A vacancy with 18 nuclei, in a field

An electron spin 1/2 has H = 1000 Sᶻ + Σ A S·I (model values, MHz) with 6 × ¹¹B (I = 3/2, A = 20), 6 × ¹⁴N (I = 1, A = 4) and 6 × ¹¹B (I = 3/2, A = −5). Bound the lowest energy E at M = Sᶻ + Σ Iᶻ = −19/2, −1/2 and 25/2.

Bounds are rounded outwards (lower ones down, upper ones up), and the pieces' minima and the coefficients in Hψ/ψ are rounded down. Gains and percentages come from the printed bounds.

A star of bonds has no sign problem, so by Perron–Frobenius each group's total spin K is maximal in the lowest state, K = (9, 6, 9). Give each a piece A S·K + βSᶻ − μm, with m = Sᶻ + Kᶻ. These sum to H − μM if Σβ = 1000 + 2μ, and then E ≥ μM + the sum of their minima. Their lower Breit–Rabi levels are −A/4 − μm − ½√(A²(K+½)² + 2Aβm + β²), or AK/2 ± β/2 − μm in the stretched states m = ±(K+½). With μ = 0, β = (853, 147, 0) gives E ≥ −518.257 − 85.784 − 22.500 = −626.541 at every M.

Barta's bound is E ≥ min Hψ/ψ for any ψ > 0, with the off-diagonal elements made negative. View a group as 2K qubits with n up, and take ψ = Π zⁿ. To the diagonal energy, flip-flops add −Σ|A|z(2K − n)/2 with the electron up, and −Σ|A|n/(2z) with it down.

M = −19/2. The basis state Sᶻ = −1/2, Kᶻ = (6, −6, −9) gives E ≤ −(1000 + 20×6 − 4×6 + 5×9)/2 = −570.5. With μ = −9 the minima are:
  A = 20, β = 1004, at m = 9/2: −5 + 40.5 − ½√(190² + 180720 + 1004²) ≥ −517.862
  A = 4, β = 22, at m = −13/2 (stretched): 12 − 11 − 58.5 ≥ −57.500
  A = −5, β = −44, at m = −19/2 (stretched): −22.5 + 22 − 85.5 ≥ −86.000
So E ≥ −517.862 − 57.500 − 86.000 + 85.5 = −575.862. With z = (5.43, 0.203, 0.174), Hψ/ψ is at least:
  electron up, Σn = 14: −569.602 + 64.3n₁ + 2.406n₂ − 2.065n₃, least at (0, 0, 14): −598.512
  electron down, Σn = 15: −420.5 − 11.842n₁ − 11.853n₂ − 11.868n₃, least at (0, 0, 15): −598.52
So E ≥ −598.52 by Barta. Diagonalizing 247 states certifies [−575.8581, −575.8580], with ⟨Kᶻ⟩ ≈ (5.99, −6.00, −9.00).

M = −1/2. The basis state Sᶻ = −1/2, Kᶻ = (9, 0, −9) gives E ≤ −(1000 + 20×9 + 5×9)/2 = −612.5. With μ = −2 the minima are:
  A = 20, β = 734, at m = 17/2: −5 + 17 − ½√(190² + 249560 + 734²) ≥ −441.987
  A = 4, β = 284, at m = −1/2: −1 − 1 − ½√(26² − 1136 + 284²) ≥ −143.595
  A = −5, β = −22, at m = −19/2 (stretched): −22.5 + 11 − 19 ≥ −30.500
So E ≥ −441.987 − 143.595 − 30.500 + 1 = −615.082. With z = (5.36, 4.96, 1), Hψ/ψ is at least:
  electron up, Σn = 23: −708.34 + 63.6n₁ + 11.92n₂, least at (0, 5, 18): −648.74
  electron down, Σn = 24: −420.5 − 11.866n₁ − 2.404n₂, least at (18, 6, 0): −648.512
So E ≥ −648.74 by Barta. Diagonalizing 409 states certifies [−614.16395, −614.16394], with ⟨Kᶻ⟩ ≈ (8.99, 0.004, −9.00).

M = 25/2. The basis state Sᶻ = −1/2, Kᶻ = (9, 6, −2) gives E ≤ −(1000 + 20×9 + 4×6 + 5×2)/2 = −607. With μ = 2.4 the minima are:
  A = 20, β = 540, at m = 17/2: −5 − 20.4 − ½√(190² + 183600 + 540²) ≥ −382.927
  A = 4, β = 94, at m = 11/2: −1 − 13.2 − ½√(26² + 4136 + 94²) ≥ −72.613
  A = −5, β = 370.8, at m = −5/2: 1.25 + 6 − ½√(47.5² + 9270 + 370.8²) ≥ −185.765
So E ≥ −382.927 − 72.613 − 185.765 + 30 = −611.305. With z = (9.06, 49.3, 41.2), Hψ/ψ is at least:
  electron up, Σn = 36: −4247.5 + 100.6n₁ + 100.6n₂ + 100.5n₃, least at (18, 0, 18): −627.7
  electron down, Σn = 37: −420.5 − 11.104n₁ − 2.041n₂ + 2.439n₃, least at (18, 12, 7): −627.791
So E ≥ −627.791 by Barta. Diagonalizing 169 states certifies [−609.02932, −609.02931], with ⟨Kᶻ⟩ ≈ (8.99, 6.00, −1.99).

Each bound's distance from the upper end of E's enclosure, relative to that end's gain below the basis state. The last two bounds optimize a log ψ that is quadratic in the n's:
M | gain | pieces | Barta | quadratic, lower | quadratic, upper
−19/2 | 5.358 | 0.075% | 423% | −575.8581 (<0.01%) | −575.8580 (<0.01%)
−1/2 | 1.66394 | 55% | 2078% | −615.50 (80%) | −614.16354 (0.024%)
25/2 | 2.02931 | 112% | 925% | −610.61 (78%) | −609.02894 (0.018%)